Temple–Kato bounds from the top down for a quartic double well

(a) A particle on the line has H = −d²/dx² + V with V = x⁴ + x³/5 − x²/2 (ħ²/2m = 1). E₀ < E₁ < … are its levels. Starting from a crude lower bound on E₂, enclose E₁ and then E₀.
(b) As in (a), with V = 2x⁴ + x³/5 − x²/2.

Bounds are rounded outwards (lower ones down, upper ones up). Gaps and percentages come from the rounded numbers as printed.

(a) The harmonic potential V₀ = 25x²/9 + 10x/27 has levels eₙ = (5/3)(2n + 1) − 1/81. Since
  V − V₀ + 14/5 = x⁴ + x³/5 − 59x²/18 − 10x/27 + 14/5 = (x² + x/10 − 5/3)² + (5/324)(x − 6/5)² + 61x²/2025 ≥ 0
min–max gives E₂ ≥ 674/81 − 14/5 = 2236/405 > 11/2.

Write η for a state's mean energy and σ² for its variance. For χ = xφ with φ = e^(−5x²/6), (H − 3)χ = (x⁵ + x⁴/5 − 59x³/18 + 2x)φ. Averaging over the normalized φ², x is Gaussian with mean 0 and variance 3/10, so ⟨x²⟩ = 3/10, ⟨x⁴⟩ = 27/100, ⟨x⁵⟩ = 0, ⟨x⁶⟩ = 81/200, ⟨x⁷⟩ = 0, ⟨x⁸⟩ = 1701/2000, ⟨x⁹⟩ = 0 and ⟨x¹⁰⟩ = 45927/20000. Then
  ‖χ‖² = ⟨x²⟩ = 3/10
  (χ, (H − 3)χ) = ⟨x⁶ + x⁵/5 − 59x⁴/18 + 2x²⟩ = 81/200 − 177/200 + 3/5 = 3/25
  ‖(H − 3)χ‖² = ⟨x¹⁰ + 2x⁹/5 − 1466x⁸/225 − 59x⁷/45 + 4777x⁶/324 + 4x⁵/5 − 118x⁴/9 + 4x²⟩ = 45927/20000 − 138537/25000 + 4777/800 − 177/50 + 6/5 = 9653/25000
so η₁ = 3 + (3/25)/(3/10) = 17/5 and σ₁² = (9653/25000)/(3/10) − (2/5)² = 8453/7500. As (H − E₁)(H − 11/2) ≥ 0, E₁ ≥ 17/5 − (8453/7500)/(11/2 − 17/5) = 45097/15750 > 2.863.

Now E₁ ≥ 14/5 serves in Temple's inequality for the lowest level. For ψ = φ = e^(−3x²/4), (H − 1)ψ = (x⁴ + x³/5 − 11x²/4 + 1/2)φ. Averaging over the normalized φ², x is Gaussian with mean 0 and variance 1/3, so ⟨x²⟩ = 1/3, ⟨x³⟩ = 0, ⟨x⁴⟩ = 1/3, ⟨x⁵⟩ = 0, ⟨x⁶⟩ = 5/9, ⟨x⁷⟩ = 0 and ⟨x⁸⟩ = 35/27. Then
  (ψ, (H − 1)ψ) = ⟨x⁴ + x³/5 − 11x²/4 + 1/2⟩ = 1/3 − 11/12 + 1/2 = −1/12
  ‖(H − 1)ψ‖² = ⟨x⁸ + 2x⁷/5 − 273x⁶/50 − 11x⁵/10 + 137x⁴/16 + x³/5 − 11x²/4 + 1/4⟩ = 35/27 − 91/30 + 137/48 − 11/12 + 1/4 = 973/2160
so η = 1 − 1/12 = 11/12 and σ² = 973/2160 − (1/12)² = 479/1080. Thus E₀ ≥ 11/12 − (479/1080)/(14/5 − 11/12) = 2771/4068 > 0.681.

Since E₀ ≤ 11/12, also (H − 11/12)(H − E₁) ≥ 0, and χ gives Kato's E₁ ≤ 17/5 + (8453/7500)/(17/5 − 11/12) = 71778/18625 < 3.854.

So 0.681 ≤ E₀ ≤ 0.917, a gap of 25% of the zero-point energy (0.956). Numerically (uncertified) E₀ ≈ 0.8623. On the same scale the lower bound misses it by 19%, and the upper by 5.7%. The interval 2.863 ≤ E₁ ≤ 3.854, around the numerical 3.3180, is 40% of the numerical spacing.

(b) The harmonic potential V₀ = 4x² has levels eₙ = 2(2n + 1). Since
  V − V₀ + 17/6 = 2x⁴ + x³/5 − 9x²/2 + 17/6 = 2(x² + x/20 − 7/6)² + (97/600)(x + 70/97)² + 47/1746 ≥ 0
min–max gives E₂ ≥ 10 − 17/6 = 43/6.

For χ = xφ with φ = e^(−x²), (H − 4)χ = (2x⁵ + x⁴/5 − 9x³/2 + 2x)φ. Averaging over the normalized φ², x is Gaussian with mean 0 and variance 1/4, so ⟨x²⟩ = 1/4, ⟨x⁴⟩ = 3/16, ⟨x⁵⟩ = 0, ⟨x⁶⟩ = 15/64, ⟨x⁷⟩ = 0, ⟨x⁸⟩ = 105/256, ⟨x⁹⟩ = 0 and ⟨x¹⁰⟩ = 945/1024. Then
  ‖χ‖² = ⟨x²⟩ = 1/4
  (χ, (H − 4)χ) = ⟨2x⁶ + x⁵/5 − 9x⁴/2 + 2x²⟩ = 15/32 − 27/32 + 1/2 = 1/8
  ‖(H − 4)χ‖² = ⟨4x¹⁰ + 4x⁹/5 − 449x⁸/25 − 9x⁷/5 + 113x⁶/4 + 4x⁵/5 − 18x⁴ + 4x²⟩ = 945/256 − 9429/1280 + 1695/256 − 27/8 + 1 = 731/1280
so η₁ = 4 + (1/8)/(1/4) = 9/2 and σ₁² = (731/1280)/(1/4) − (1/2)² = 651/320. As (H − E₁)(H − 43/6) ≥ 0, E₁ ≥ 9/2 − (651/320)/(43/6 − 9/2) = 9567/2560 > 3.737.

Now E₁ ≥ 11/3 serves in Temple's inequality for the lowest level. For ψ = φ = e^(−x²), (H − 1)ψ = (2x⁴ + x³/5 − 9x²/2 + 1)φ. With ⟨x³⟩ = 0 as well,
  (ψ, (H − 1)ψ) = ⟨2x⁴ + x³/5 − 9x²/2 + 1⟩ = 3/8 − 9/8 + 1 = 1/4
  ‖(H − 1)ψ‖² = ⟨4x⁸ + 4x⁷/5 − 449x⁶/25 − 9x⁵/5 + 97x⁴/4 + 2x³/5 − 9x² + 1⟩ = 105/64 − 1347/320 + 291/64 − 9/4 + 1 = 233/320
so η = 1 + 1/4 = 5/4 and σ² = 233/320 − (1/4)² = 213/320. Thus E₀ ≥ 5/4 − (213/320)/(11/3 − 5/4) = 2261/2320 > 0.974.

Since E₀ ≤ 5/4, also (H − 5/4)(H − E₁) ≥ 0, and χ gives Kato's E₁ ≤ 9/2 + (651/320)/(9/2 − 5/4) = 5331/1040 < 5.126.

So 0.974 ≤ E₀ ≤ 1.250, a gap of 22% of the zero-point energy (1.23). Numerically (uncertified) E₀ ≈ 1.1851. On the same scale the lower bound misses it by 17%, and the upper by 5.3%. The interval 3.737 ≤ E₁ ≤ 5.126, around the numerical 4.4162, is 43% of the numerical spacing.